Torsional levels of 1,1-dibromopropane

Let φ be the H–C–C–C dihedral angle of 1,1-dibromopropane (SMILES CCC(Br)Br). In cm⁻¹, on 2π-periodic functions,

H = −(d/dφ)F(d/dφ) + V, F = 0.732 − 0.016 cos φ − 0.131 cos 2φ + 0.019 cos 3φ,
V = 1056 − 256 cos φ − 242 cos 2φ + 1021 cos 3φ + 8 cos 4φ + 14 cos 5φ.

V was fitted to MP2/def2-TZVP energies along a relaxed scan (rms error 4 cm⁻¹), and F to the inverse reduced moment of inertia; the rounded numbers define H. Let E₀ < E₁ < … be the levels whose states are even in φ. Bound the ground level E₀ and the spacings above it, and find what they prove about the shape of 1,1-dibromopropane. All claims are about this model, not about experiment.

Bounds, including derived ones, the tabulated min U and any figure marked "at least" or "at most", are rounded outwards (lower ones down, upper ones up). Percentages come from the printed numbers.

Between 0° and 180°, V peaks at 0° (1601.0) and 119° (2316.4). The well at 55° has V = 0.733 and V″ = 8771.59, so its harmonic quantum is √(2·0.750333·8771.59) = 114.731 and its harmonic ground level 58.099. The well at 180° has V = 43.000 and V″ = 10123.0, so its harmonic quantum is √(2·0.598000·10123.0) = 110.032 and its harmonic ground level 98.016.

For any S(φ), Barta's inequality with exp S gives E₀ ≥ min U, where U = V − (FS′)′ − FS′². A cosine series S makes U a polynomial in cos φ, whose minimum is checked by Sturm's theorem.

S = 17 cos φ − 7.2 cos 2φ gives U ≈ 860.6 − 57.8 cos φ − 129.9 cos 2φ + 816.1 cos 3φ + 83.1 cos 4φ + 29.9 cos 5φ − 9.1 cos 6φ + 1.0 cos 7φ, with the minima 15.5 at 55° and 15.6 at 180°.

S = −1.254 cos φ + 4.387 cos 2φ − 9.238 cos 3φ gives a U with the minima 55.57 at 53°, 55.59 at 65° and 55.62 at 164°.

S = 4.269 cos φ − 1.332 cos 2φ − 6.14 cos 3φ − 1.429 cos 4φ gives a U with the minima 56.62 at 51°, 56.63 at 60° and 56.63 at 180°.

cosines in S | best min U found | distance to the upper bound 57.643001, relative to the zero-point energy 56.9 | time
1 | 0.7 | 100% | 60 ms
2 | 15.4 | 74% | 90 ms
3 | 55.5 | 3.8% | 100 ms
4 | 56.6 | 1.8% | 200 ms
6 | 57.594 | 0.086% | 300 ms
8 | 57.630 | 0.023% | 600 ms
12 | 57.64280 | 0.00035% | 1.1 s

Excited levels need another argument. Keep cos mφ for m ≤ M. Within the omitted waves H ≥ 0.598m², and only the first 5 of them couple back, so a finite matrix bounds every level from below. That floor passes E₁ only from m ≈ √(97.92/0.598) = 12.8. The upper ends are Ritz values, and the results after this table use M = 48.

M | E₀ | E₁ | time
8 | [−242, 122] | [−230, 174] | 8 ms
16 | [−125, 62] | [−101, 105] | 20 ms
24 | [57.29, 57.70] | [65, 99] | 20 ms
32 | [57.6420, 57.6434] | [97.912, 97.924] | 30 ms
40 | [57.643000, 57.643001] | [97.920909, 97.920932] | 40 ms
48 | [57.643000, 57.643001] | [97.920923, 97.920924] | 50 ms

In this table Barta's bound with 4 cosines is passed at M = 24. The lowest harmonic level, 58.099, is too high by at least 0.45.

With E₁ in [97.920923, 97.920924], the spacing E₁ − E₀ is 40.277 to 40.278. The same truncation works in the other sector, where the bounds are subtracted before rounding. Among sin mφ, the lowest level is at most 5×10⁻⁹ above E₀. E₀ is about 1543.4 below the lowest peak, at 0°.

Which levels belong to the well at 180°? A Ritz vector's residual, over the certified distance to the neighbouring levels, bounds the error in any probability (Davis–Kahan), here by 0.0002. The weights from 119° to 180°, with its symmetric images, are:

level | energy | weight
E₀ | [57.643000, 57.643001] | ≤ 0.001
E₁ | [97.920923, 97.920924] | ≥ 0.999

So E₁ is the first of these levels to lie mostly in that range, and it is below the well's rim, 2316.4. That conformer of 1,1-dibromopropane is 40.277 to 40.278 cm⁻¹ above the ground level. Against the well at 55°, the minima alone would say 42.27, and the harmonic levels 39.92.

Gaps and ratios use the printed bounds unless stated. Intermediate decimals and uncertified values are each rounded from full precision, but the harmonic levels and the differences between wells use the printed ones.